Quantum free energy of scalar vibrations on the square lattice with two types of bond at T = 1/10

The infinite square lattice has sites A, B, C and D in each cell (r₁,r₂). With a bare letter meaning cell 0, the bonds of type 1 are the translates of A–B, A–B(−1,0), A–C and A–C(0,−1); those of type 2 are the translates of B–D, B–D(0,−1), C–D and C–D(−1,0). Each site has one displacement u, with mass 2 on A and 1 on B, C, D and a pinning energy (1/2)u². Bonds have energy ½κ(u − u′)², with κ = 2 on type 1 and 1 on type 2. With ħ and Boltzmann's constant 1, bound W, the excess of the quantum over the classical free energy per mode.

Bounds are rounded outwards (lower ones down, upper ones up), and the gaps between them come from the printed numbers.

W is the mean of g = T ln(sinh y/y), y = 5√x, over the eigenvalues x = ω² of D, the matrix of force constants with each row divided by the mass of its site. As a sum of T ln(1 + x/ν²) over Matsubara frequencies ν, g(x) has derivatives of alternating sign. The absolute entries of D map the site weights (2, 3, 3, 2) to (21, 33, 33, 22), at most 11 times as much, so x ≤ 11, and pinning gives x ≥ 1/2.

Site A has four springs of 2 to mass 1, so Dᵢᵢ = 9/2 and (D²)ᵢᵢ = (9/2)² + 4×2 = 113/4.
Each of the two sites B and C has two springs of 2 to mass 2 and two springs of 1 to mass 1, so Dᵢᵢ = 7 and (D²)ᵢᵢ = 7² + 2×2 + 2×1 = 55.
Site D has four springs of 1 to mass 1, so Dᵢᵢ = 5 and (D²)ᵢᵢ = 5² + 4×1 = 29.

For k = 0, 1, …, the moments mₖ = ⟨xᵏ⟩ begin 1, 47/8, 669/16, 10577/32, 178129/64, 3128297/128, 56623089/256, 1048923545/512. The means of (11 − x)xᵏ begin 41/8, 365/16, 4141/32, 54565/64, 790541/128, 12199445/256. Those of (x − 1/2)xᵏ begin 43/8, 311/8, 2477/8, 2618, 368771/16, 6686849/32, and with both factors 81/4, 118, 6303/8, 91997/16.

A Gauss, Radau or Lobatto rule replaces the spectrum by a few weighted nodes with the same moments up to order K, fixing none, one or both ends of x's range as nodes. The others are the roots of a polynomial that is orthogonal under the weight which vanishes at those ends. The rule integrates a Hermite interpolant of g, whose remainder has one sign, so rules with a node at 1/2 give lower bounds and the others upper bounds.
K = 1: Lobatto gives (41/84) g(1/2) + (43/84) g(11) ≈ 0.0771 + 0.6697, so W ≥ 0.746.
   Gauss gives g(47/8), so W ≤ 0.894.
K = 2: Radau gives (467/2316) g(1/2) + 0.79836 g(311/43) ≈ 0.0318 + 0.8107, so W ≥ 0.842.
   Radau gives 0.7826 g(365/82) + (467/2148) g(11) ≈ 0.5869 + 0.2844, so W ≤ 0.872.
K = 3: Lobatto gives 0.12607 g(1/2) + 0.73485 g(472/81) + 0.13908 g(11) ≈ 0.0199 + 0.6530 + 0.1819, so W ≥ 0.8548.
   Gauss, from the roots of 934x² − 10865x + 24779, gives 0.48915 g(3.1145) + 0.51085 g(8.5183) ≈ 0.29121 + 0.57314, so W ≤ 0.8644.
K = 4: Radau, from the roots of 1958x² − 26049x + 75611, gives 0.0704230 g(1/2) + 0.537203 g(4.2788) + 0.392374 g(9.025) ≈ 0.01112 + 0.39287 + 0.45587, so W ≥ 0.8598.
   Radau, from the roots of 18278x² − 181425x + 346043, gives 0.3694 g(2.576) + 0.5516 g(7.350) + 0.07904 g(11) ≈ 0.1939 + 0.5657 + 0.1034, so W ≤ 0.8630.
K = 5: Lobatto, from the roots of 5198x² − 60069x + 147791, gives 0.04780 g(1/2) + 0.4356 g(3.552) + 0.46028 g(8.0038) + 0.05635 g(11) ≈ 0.0075 + 0.2826 + 0.4972 + 0.0737, so W ≥ 0.8610.
   Gauss, from the roots of 17768x³ − 310738x² + 1565933x − 2080003, gives 0.25901 g(2.0947) + 0.471722 g(5.86489) + 0.26927 g(9.5291) ≈ 0.11822 + 0.42086 + 0.32325, so W ≤ 0.8624.
K = 6: Radau, from the roots of 91500x³ − 1791716x² + 10611873x − 18106697, gives 0.03282 g(1/2) + 0.34209 g(2.9687) + 0.42673 g(6.7771) + 0.19836 g(9.8358) ≈ 0.00518 + 0.19733 + 0.41636 + 0.24270, so W ≥ 0.86157.
   Radau, from the roots of 398390x³ − 6073437x² + 26238665x − 29714622, gives 0.18995655 g(1.78072) + 0.40857831 g(4.87856) + 0.36144637 g(8.585673) + 0.040018768 g(11) ≈ 0.0775229 + 0.3247675 + 0.4074595 + 0.0523509, so W ≤ 0.86211.

Gaps are relative to the last row's midpoint, W ≈ 0.862, and some odd K are skipped.
K | W ≥ | W ≤ | gap/W
6 | 0.86157 | 0.86211 | 0.063%
7 | 0.86176 | 0.86201 | 0.029%
8 | 0.861883 | 0.861975 | 0.011%
10 | 0.861929 | 0.861950 | 0.0024%
12 | 0.8619415 | 0.8619455 | 0.00046%
14 | 0.86194356 | 0.86194450 | 0.00011%
15 | 0.86194386 | 0.86194435 | 5.7×10⁻⁵%
These rules and 20 exact moments took 0.1 s. The Wigner–Kirkwood series begins 235/96 − 5575/384 + 944375/5184 − 79521875/27648 ≈ −2706, with growing terms. Over a range of T, K = 8 gives:
T | W ≥ | W ≤
2/5 | 0.477797 | 0.477798
1/5 | 0.688851 | 0.688867
1/10 | 0.861883 | 0.861975
1/20 | 0.98300 | 0.98316
1/40 | 1.06088 | 1.06108

The derivatives of √x and ln x alternate too, so the K = 15 rules put the zero-point energy per mode at 1.1735804 ≤ ⟨ω⟩/2 ≤ 1.1735826. Applied to T ln(2 sinh y), which includes the classical T ln(ω/T), they give the whole free energy per mode, 1.1735802 ≤ f ≤ 1.1735825.